An electron and a repulsive charge in a hard sphere with a transverse electric field and a magnetic field

In atomic units and without spin, H = ½(p + A)² + 1/r + 6x, with A = 4(−y, x, 0), in the continuum ball r < 1, with ψ = 0 at its wall. Enclose E, the lowest level with even parity in z. Levels are counted within that sector.

Bounds are rounded outwards (lower ones and floors down, upper ones up). Gaps come from the printed numbers.

Split off U = 6x + 8(x² + y²), which is at least −6 in the ball. The rest, including 4L_z, separates, and local energies bound its first levels:
level | orbital (m) | at least | with U = −6
1 | 1s | 7.27 | 1.27
2 | 2p (−1) | 7.92 | 1.92
3 | 3d (−2) | 10.23 | 4.23
4 | 4f (−3) | 13.92 | 7.92
5 | 2p (1) | 15.92 | 9.92
6 | 3d (0) | 18.23 | 12.23

Try f = (1 − r)Y(0, 0), where Y(ℓ, m) are normalized spherical harmonics with Condon–Shortley signs.
  xY(0, 0) = r[−(√6/6)Y(1, 1) + (√6/6)Y(1, −1)], and ⟨r⟩ = 1/2.
  (x² + y²)Y(0, 0) = r²[(2/3)Y(0, 0) − (2√5/15)Y(2, 0)], and ⟨r²⟩ = 2/7.
With ⟨½p²⟩ = 5 and ⟨1/r⟩ = 5/2, E ≤ 5 + 2.5 + 32/21 ≤ 9.03, and the variance is 17.40. Temple's bound E ≥ ⟨H⟩ − variance/(ρ − ⟨H⟩) needs a floor ρ under level 2 but above ⟨H⟩, and 1.92 is too low.

To raise it, replace U by sU − 6(1 − s), so that every level rises with s. A floor ρ for one level then stays valid at larger s. There, each negative root of (H − ρ)v = μ(H − ρ)²v in a basis gives a floor ρ + 1/μ for one of the levels below (Lehmann). With 455 polynomials, and each s chosen beforehand from their Ritz values:
s | floor used | new floors, from level 1 | seconds, given the matrices
0.2 | 12.23 for level 6 | 2.70, 3.64, 6.04, 9.82, 11.60 | 0.08
0.35 | 11.60 for level 5 | 3.71, 4.93, 7.40, 11.25 | 0.07
0.7 | 11.25 for level 4 | 5.94, 7.83, 10.56 | 0.08
1 | 10.56 for level 3 | 7.80, 10.19 | 0.08
With ρ = 10.19 as the floor for level 2, the single function f gives E ≥ 9.024 − 17.40/1.166 ≥ −6. Three orthogonal functions, each normalized, do better:
function | row of H | row of H² | coefficient
(1 − r)Y(0, 0) | 9.024, −1.309, 1.309 | 98.83, −37.42, 26.95 | 5
r(1 − r)Y(1, 1) | −1.309, 18.917, 0 | −37.42, 401.14, −3.00 | 1
r(1 − r)Y(1, −1) | 1.309, 0, 10.917 | 26.95, −3.00, 162.48 | −1
That mixture has ⟨H⟩ ≈ 229.254/27 ≈ 8.491, ⟨H²⟩ ≈ 2396.67/27 ≈ 88.77 and variance 16.7, so −1.4 ≤ E ≤ 8.5.

Lehmann's lower bound is Temple's for the best mixture. Here it and Ritz's upper bound use polynomials in r, x, y and z that vanish at the wall, and Δ ≈ 2.39 is the distance to level 2.
degree | functions | Lehmann from 10.19 | Ritz | gap/Δ | seconds, given the matrices
1 | 1 | −6 | 10 | 6.7 | 0.003
2 | 4 | 0.6 | 8.2 | 3.2 | 0.003
3 | 10 | 7.38 | 7.89 | 0.21 | 0.004
4 | 20 | 7.69 | 7.82 | 0.054 | 0.005
5 | 35 | 7.7986 | 7.8050 | 0.0027 | 0.005
7 | 84 | 7.80384 | 7.80404 | 8.4e-5 | 0.008
9 | 165 | 7.80402663 | 7.80402747 | 3.5e-7 | 0.02
The first floor, 1.92, is below E itself.

The best function has ⟨x⟩ ≈ −0.284 (f has 0) and ⟨x² + y²⟩ ≈ 0.228 (f has 0.190), and its largest weights are 0.6661 on Y(0, 0), 0.2914 on Y(1, −1), 0.0297 on Y(2, −2), 0.0106 on Y(1, 1) and 0.0011 on Y(3, −3) (uncertified).

Scaling the applied fields:
factor | steps in s | level 2's floor before | after | lower | upper
0.1 | 1 | 10.92 | 11.45 | 7.2828 | 7.2829
0.3 | 1 | 8.92 | 10.93 | 7.3480 | 7.3481
0.7 | 3 | 4.92 | 10.26 | 7.6056 | 7.6057
1 | 4 | 1.92 | 10.19 | 7.8040 | 7.8041
1.3 | 8 | −0.53 | 10.33 | 7.9434 | 7.9435